The hyperfine ground state of an organic triplet with 11 nuclei

A spin 1, S₁, has H = Σ A S₁·I (model values, MHz) with 1 × ¹⁴N (I = 1, A = 60), 2 × ¹H (I = 1/2, A = 30), 4 × ¹H (I = 1/2, A = 5), 2 × ¹H (I = 1/2, A = −4) and 2 × ¹H (I = 1/2, A = −15). Bound the lowest energy E₀.

Bounds are rounded outwards (lower ones down, upper ones up), term by term in the sums for δ. Errors come from the printed bounds.

E₀ is at least the sum of the minima of H's parts, and for spins a ≤ b a dot product lies between −a(b+1) and ab. Nucleus by nucleus, E₀ ≥ −60×1×(1 + 1) − 2×30×(1/2)×(1 + 1) − 4×5×(1/2)×(1 + 1) − 2×4×1×(1/2) − 2×15×1×(1/2) = −219.

Call the groups' total spins S₂ to S₆. A star of bonds has no sign problem, so by Perron–Frobenius the ground state has each at its largest size, K = 1 for S₂, 2×1/2 = 1 for S₃, 4×1/2 = 2 for S₄, 2×1/2 = 1 for S₅ and 2×1/2 = 1 for S₆. Lieb–Mattis gives its total spin, S = |1 + 1 + 2 − 1 − 1 − 1| = 1. The collinear state gives E₀ ≤ −1×(60×1 + 30×1 + 5×2 + 4×1 + 15×1) = −119, and group by group E₀ ≥ −60×1×(1 + 1) − 30×1×(1 + 1) − 5×1×(2 + 1) − 4×1×1 − 15×1×1 = −214.

Slice the couplings into nested layers, each with one coupling to a sum of spins S(…):
  30 S₁·S₂ ≥ −30×1×(1 + 1) = −60
  25 S₁·S(2,3) ≥ −25×1×(2 + 1) = −75
  5 S₁·S(2,3,4) ≥ −5×1×(4 + 1) = −25
  −4 S₁·S₅ ≥ −4×1×1 = −4
  −15 S₁·S₆ ≥ −15×1×1 = −15
So E₀ ≥ −179.

The negative couplings give at least −19, and the positive ones can be treated better. Split S₁ into 2 spins 1/2, and minimize each alone. For spin 1/2 and A > 0 the ground state has every group up and the central spin down, mixed with single flip-flops. Its energy is −ΣAK/2 − δ, where the secular equation reads δ = Σ A²K/(2ΣAK + 2δ − A). Here 2ΣAK = 200 and A²K = 60²×1 = 3600, 30²×1 = 900, 5²×2 = 50. The right side falls with δ, so upper and lower bounds alternate, starting from half the largest A:
  δ ≤ 30 gives δ ≥ 3600/200 + 900/230 + 50/255 ≥ 18 + 3.91 + 0.19 = 22.1
  δ ≥ 22.1 gives δ ≤ 3600/184.2 + 900/214.2 + 50/239.2 ≤ 19.55 + 4.21 + 0.21 = 23.97
  δ ≤ 23.97 gives δ ≥ 3600/187.94 + 900/217.94 + 50/242.94 ≥ 19.155 + 4.129 + 0.205 = 23.489
  δ ≥ 23.489 gives δ ≤ 3600/186.978 + 900/216.978 + 50/241.978 ≤ 19.254 + 4.148 + 0.207 = 23.609
So E₀ ≥ −19 − 2×(200/4 + 23.609) = −166.218.

From above, couple spins of sizes a and b to c (a ⊗ b → c), step by step. In a coupled state Sᵢ acts as gᵢS(X) (projection theorem), with g = 1 at first. Joining X to Y adds the energy G times the product S(X)·S(Y), where G = Σ A gᵢgⱼ over the bonds between them:
  Align S(2,3) to 2: g = 1/2.
  Align S(5,6) to 2: g = 1/2.
  S₁ with S(2,3), 1 ⊗ 2 → 1: product (2 − 2 − 6)/2 = −3, G = 60×(1/2) + 30×(1/2) = 45, energy −135; g scales by (2 − 3)/2 = −1/2 and 3/2.
  S(1,2,3) with S(5,6), 1 ⊗ 2 → 1: product (2 − 2 − 6)/2 = −3, G = −4×(−1/2)×(1/2) − 15×(−1/2)×(1/2) = 4.75, energy −14.25; g scales by (2 − 3)/2 = −1/2 and 3/2.
  S(1,2,3,5,6) with S₄, 1 ⊗ 2 → 1: product (2 − 2 − 6)/2 = −3, G = 5×(1/4) = 1.25, energy −3.75.
So E₀ ≤ −135 − 14.25 − 3.75 = −153, with S = 1.

Diagonalizing 186 states certifies −160.52 ≤ E₀ ≤ −160.51 MHz. Measured from the upper end, and relative to the 41.51 that it gains below the collinear state, the errors are 141% for nuclei, 129% for groups, 45% for layers, 14% for δ and 18% for the coupled state. At total Sᶻ = 1, ⟨Sᶻ⟩ ≈ −0.343 for S₁, 0.378 for S₂, 0.475 for S₃, 1.436 for S₄, −0.493 for S₅ and −0.453 for S₆.